Quantum bond vibrations in a C₂₆H₁₆ skeleton with six six-membered rings

In a Su–Schrieffer–Heeger model without Coulomb terms, 26 π electrons in all, each of spin ½, move on 26 carbon atoms, bonded along 1–2–3–4–5–6–7–8–9–10–1, 3–8, 4–22–21–20–19–5, 6–14–15–16–17–18–13–14, 7–11–12–13, 19–26–25–24–23–20. The one-electron matrix h has −t on each of the 31 bonds, and each t is the coordinate of its own untruncated oscillator, with the potential (t − 1)²/κ and the quantum ω. In units of an unstrained bond's hopping, κ = 0.5 and ω = 0.2. Enclose the ground energy E, counted from the free oscillators' zero-point energy.

Bounds are rounded outwards (lower ones down, upper ones up), and both terms of a bond's energy are rounded so as to lower it. The tables' gaps come from the printed numbers.

At t = 1, det(x + h) = (x¹³ − 3x¹² − 11x¹¹ + 36x¹⁰ + 41x⁹ − 157x⁸ − 62x⁷ + 319x⁶ + 30x⁵ − 317x⁴ + 10x³ + 143x² − 9x − 22)(x¹³ + 3x¹² − 11x¹¹ − 36x¹⁰ + 41x⁹ + 157x⁸ − 62x⁷ − 319x⁶ + 30x⁵ + 317x⁴ + 10x³ − 143x² − 9x + 22). The occupied Hückel levels are −2.605, −2.260, −2.158, −1.713, −1.693, −1.452, −1.273, −1.245, −1.116, −0.870, −0.795, −0.715, −0.471, which before rounding give −36.731. A Lewis structure that doubles 1–10, 2–3, 4–5, 6–7, 8–9, 11–12, 13–18, 14–15, 16–17, 19–26, 20–23, 21–22, 24–25, at t = 1.5, gives E ≤ −13·2.5 = −32.5.

At any geometry the electrons' energy is at least −tr|X|, with X = h − μ, and tr|X| ≤ tr(A + XA⁻¹X)/2 for every matrix A > 0. That is quadratic in the t's, so H lies above a set of softened harmonic oscillators. For μ = 0 and a diagonal A, each atom adds −A/2. A bond gains −ct², with c the mean of 1/A on its two atoms, and its ground energy is −c/(1 − κc) + (ω/2)(√(1 − κc) − 1).
A = 2.1, as in McClelland's bound, gives E ≥ −26·1.05 − 31(0.625 + 0.0128) = −47.0718. Better, take A = 1.9 on the 16 atoms with two bonds and 2.3 on the ten atoms with three bonds:
eleven bonds of type 2–2: c = 10/19, 1 − κc = 14/19, energy −0.7143 − 0.0142
ten bonds of type 2–3: c = 210/437, 1 − κc = 332/437, energy −0.6326 − 0.0129
ten bonds of type 3–3: c = 10/23, 1 − κc = 18/23, energy −0.5556 − 0.0116
So E ≥ −(16·1.9 + 10·2.3)/2 − 11·0.7285 − 10·0.6455 − 10·0.5672 = −46.8405.

From above, relaxing the bonds to t = 1 + κp, with p the bond order, moves the levels to −3.32, −2.92, −2.79, −2.26, −2.21, −1.90, −1.65, −1.60, −1.45, −1.16, −1.08, −0.94, −0.66, at an elastic cost of 5.580. From the unrounded levels, that determinant gives E ≤ −42.297, and mixing in states with one phonon and one electron–hole pair gives E ≤ −42.439 (40 ms). The unrounded levels' HOMO–LUMO gap goes from 0.941 to 1.324. The tables give upper minus lower bound relative to the upper bound's gain over Hückel, here 5.708. The choice A = |X|, with μ at the Fermi level, makes the inequality exact at one geometry. At the relaxed one its diagonal is 1.77, 1.72, 2.02, 2.00, 1.97, 1.97, 2.00, 2.02, 1.72, 1.77, 1.73, 1.70, 2.05, 2.03, 1.72, 1.76, 1.77, 1.71, 2.03, 2.05, 1.70, 1.73, 1.71, 1.77, 1.76, 1.72. The first two rows are worked above, and each later bound is a separate certificate with a full matrix A.
A | E ≥ | gap
a number | −47.0718 | 81%
by number of bonds | −46.8405 | 77%
|X| with every t ≈ 1.30 | −42.926 | 8.5%
|X| at the relaxed geometry | −42.867 | 7.5%
optimized (10 ms) | −42.859 | 7.4%

At the relaxed geometry the comparison potential touches the true one and is convex, so for classical nuclei that geometry is the global minimum (to 10⁻⁶ in energy). The optimized A leaves frequencies of 0.76 to 0.89 times ω. Against the determinant it loses 0.562, 1.4% of that in the potential's minimum and 98.6% in zero-point energy, while the phonon admixture gains 0.142. Uncertified:
bonds | Hückel p | relaxed t | mean t in the lower bound
1–2, 9–10 | 0.70 | 1.35 | 1.35
1–10 | 0.63 | 1.31 | 1.31
2–3, 8–9 | 0.59 | 1.29 | 1.29
3–4, 7–8 | 0.45 | 1.22 | 1.22
3–8 | 0.55 | 1.28 | 1.28
4–5, 6–7 | 0.59 | 1.31 | 1.30
4–22, 7–11 | 0.55 | 1.26 | 1.26
5–6 | 0.48 | 1.23 | 1.23
5–19, 6–14 | 0.49 | 1.24 | 1.24
11–12, 21–22 | 0.75 | 1.38 | 1.38
12–13, 20–21 | 0.53 | 1.25 | 1.25
13–14, 19–20 | 0.53 | 1.27 | 1.27
13–18, 20–23 | 0.57 | 1.28 | 1.28
14–15, 19–26 | 0.58 | 1.28 | 1.28
15–16, 17–18, 23–24, 25–26 | 0.71 | 1.36 | 1.36
16–17, 24–25 | 0.61 | 1.30 | 1.30

one change | range of relaxed t | E ≥, relaxed A | E ≥, optimized A | E ≤ | gap
ω = 0.03 | as above | −42.384 | −42.384 | −42.321 | 1.1%
ω = 0.3 | as above | −43.151 | −43.133 | −42.500 | 11%
ω = 0.5 | as above | −43.720 | −43.672 | −42.607 | 18%
ω = 1 | as above | −45.141 | −44.966 | −42.820 | 35%
κ = 0.1 | 1.04 to 1.08 | −37.973 | −37.973 | −37.877 | 8.4%
κ = 0.2 | 1.09 to 1.15 | −39.207 | −39.205 | −39.021 | 8.0%
κ = 0.3 | 1.13 to 1.23 | −40.433 | −40.429 | −40.162 | 7.8%
κ = 1.2 | 1.49 to 1.96 | −51.268 | −51.242 | −50.391 | 6.2%
κ = 1.5 | 1.60 to 2.22 | −54.837 | −54.804 | −53.801 | 5.9%